Overlapping pair projectors on a graph of six sites and eight bonds

Each site has d states, and Pᵢⱼ projects two sites on the pair state (i,j) = Σₖ|kk⟩/√d. Enclose the lowest eigenvalue E₀ of
  (a) H = −4P₁₂ − 4P₁₃ − 4P₂₃ − 2P₂₄ − 2P₃₄ − 3P₄₅ − 3P₄₆ − 2P₅₆, with d = 4
  (b) H = −4P₁₂ − 2P₁₃ − 2P₂₃ − 2P₂₄ − 3P₃₄ − 4P₄₅ − 4P₄₆ − 4P₅₆, with d = 3
  (c) H = −2P₁₂ − 2P₁₃ − 2P₂₃ − 2P₂₄ − 2P₃₄ − 2P₄₅ − 2P₄₆ − P₅₆, with d = 5

Bounds, including intermediate ones, are rounded outwards (lower ones down, upper ones up). Percentages come from the rounded numbers as printed.

(a) Giving each term its own lowest eigenvalue, E₀ ≥ −24. Two projectors that share a site obey PP′P = P/d², so their ranges overlap by 1/d. Divide each bond's coupling into weights w for its two ends. Around one site, Σ wP is then at most the top eigenvalue of the Gram matrix with diagonal w and other entries √(ww′)/d. That matrix is diagonal plus rank one, so a number λ, no less than any w, is at least that eigenvalue if Σ w/(dλ − (d − 1)w) ≤ 1. Split −H into the left sides of
  2P₁₂ + 2P₁₃ ≤ 2.5, as 2/4 + 2/4 = 1
  2P₁₂ + 2P₂₃ + P₂₄ ≤ 2.66, as 2/4.64 + 2/4.64 + 1/7.64 ≤ 0.9930
  2P₁₃ + 2P₂₃ + P₃₄ ≤ 2.66, as 2/4.64 + 2/4.64 + 1/7.64 ≤ 0.9930
  P₂₄ + P₃₄ + 2P₄₅ + 2P₄₆ ≤ 2.82, as 1/8.28 + 1/8.28 + 2/5.28 + 2/5.28 ≤ 0.9992
  P₄₅ + P₅₆ ≤ 1.25, as 1/2 + 1/2 = 1
  P₄₆ + P₅₆ ≤ 1.25, as 1/2 + 1/2 = 1
So E₀ ≥ −13.14.

For an upper bound, take 2a + 2b + c with a = (1,2)(3,4)(5,6), b = (1,3)(2,4)(5,6), c = (1,4)(2,3)(5,6). Two such products, drawn together, form loops, and overlap by d^(loops − pairs). Pᵢⱼ multiplies that by 1 if i and j are an odd number of steps apart on a loop, by 1/d if an even number, and by 1/d² if on different loops. So
  ⟨a|H|a⟩ = −(8 + 16/16) = −9
  ⟨a|b⟩ = 1/4, ⟨a|H|b⟩ = −(1/4)(14 + 4/4 + 6/16) = −123/32
  ⟨a|c⟩ = 1/4, ⟨a|H|c⟩ = −(1/4)(12 + 6/4 + 6/16) = −111/32
  ⟨b|H|b⟩ = −(8 + 16/16) = −9
  ⟨b|c⟩ = 1/4, ⟨b|H|c⟩ = −(1/4)(12 + 6/4 + 6/16) = −111/32
  ⟨c|H|c⟩ = −(6 + 18/16) = −57/8
and ⟨H⟩ = [4·(−9) + 8·(−123/32) + 4·(−111/32) + 4·(−9) + 4·(−111/32) − 57/8]/[4 + 8·(1/4) + 4·(1/4) + 4 + 4·(1/4) + 1] = −1101/104 ≤ −10.5865.

Hence −13.14 ≤ E₀ ≤ −10.5865, a gap of 28% of the trial energy's depth below the spectrum's mean (at −3/2). Numerically (uncertified) E₀ ≈ −11.3200, so the lower bound has 71% of the slack.

(b) Term by term, E₀ ≥ −25. Split −H into the left sides of
  2P₁₂ + (3/2)P₁₃ ≤ 2.38, as 2/3.14 + 1.5/4.14 ≤ 0.9993
  2P₁₂ + (3/2)P₂₃ + P₂₄ ≤ 2.62, as 2/3.86 + 1.5/4.86 + 1/5.86 ≤ 0.9975
  (1/2)P₁₃ + (1/2)P₂₃ + (1/2)P₃₄ ≤ 5/6, as 0.5/1.5 + 0.5/1.5 + 0.5/1.5 = 1
  P₂₄ + (5/2)P₃₄ + (5/2)P₄₅ + (5/2)P₄₆ ≤ 4.42, as 1/11.26 + 2.5/8.26 + 2.5/8.26 + 2.5/8.26 ≤ 0.9969
  (3/2)P₄₅ + 2P₅₆ ≤ 2.38, as 1.5/4.14 + 2/3.14 ≤ 0.9993
  (3/2)P₄₆ + 2P₅₆ ≤ 2.38, as 1.5/4.14 + 2/3.14 ≤ 0.9993
So E₀ ≥ −1126/75 ≥ −15.0134.

For an upper bound, take 3a + b + c with a = (1,2)(3,4)(5,6), b = (1,2)(3,5)(4,6), c = (1,2)(3,6)(4,5). So
  ⟨a|H|a⟩ = −(11 + 14/9) = −113/9
  ⟨a|b⟩ = 1/3, ⟨a|H|b⟩ = −(1/3)(15 + 4/3 + 6/9) = −17/3
  ⟨a|c⟩ = 1/3, ⟨a|H|c⟩ = −(1/3)(15 + 4/3 + 6/9) = −17/3
  ⟨b|H|b⟩ = −(8 + 17/9) = −89/9
  ⟨b|c⟩ = 1/3, ⟨b|H|c⟩ = −(1/3)(12 + 7/3 + 6/9) = −5
  ⟨c|H|c⟩ = −(8 + 17/9) = −89/9
and ⟨H⟩ = [9·(−113/9) + 6·(−17/3) + 6·(−17/3) − 89/9 + 2·(−5) − 89/9]/[9 + 6·(1/3) + 6·(1/3) + 1 + 2·(1/3) + 1] = −1897/141 ≤ −13.4539.

Hence −15.0134 ≤ E₀ ≤ −13.4539, a gap of 15% of the trial energy's depth below the spectrum's mean (at −25/9). Numerically E₀ ≈ −13.9825, so the lower bound has 66% of the slack.

(c) Term by term, E₀ ≥ −15. Split −H into the left sides of
  P₁₂ + P₁₃ ≤ 1.2, as 1/2 + 1/2 = 1
  P₁₂ + P₂₃ + P₂₄ ≤ 1.4, as 1/3 + 1/3 + 1/3 = 1
  P₁₃ + P₂₃ + P₃₄ ≤ 1.4, as 1/3 + 1/3 + 1/3 = 1
  P₂₄ + P₃₄ + (3/2)P₄₅ + (3/2)P₄₆ ≤ 2.08, as 1/6.4 + 1/6.4 + 1.5/4.4 + 1.5/4.4 ≤ 0.9944
  (1/2)P₄₅ + (1/2)P₅₆ ≤ 0.6, as 0.5/1 + 0.5/1 = 1
  (1/2)P₄₆ + (1/2)P₅₆ ≤ 0.6, as 0.5/1 + 0.5/1 = 1
So E₀ ≥ −7.28.

For an upper bound, take a + b with a = (1,2)(3,4)(5,6), b = (1,3)(2,4)(5,6). So
  ⟨a|H|a⟩ = −(5 + 10/25) = −27/5
  ⟨a|b⟩ = 1/5, ⟨a|H|b⟩ = −(1/5)(9 + 2/5 + 4/25) = −239/125
  ⟨b|H|b⟩ = −(5 + 10/25) = −27/5
and ⟨H⟩ = [−27/5 + 2·(−239/125) − 27/5]/[1 + 2·(1/5) + 1] = −457/75 ≤ −6.0933.

Hence −7.28 ≤ E₀ ≤ −6.0933, a gap of 22% of the trial energy's depth below the spectrum's mean (at −3/5).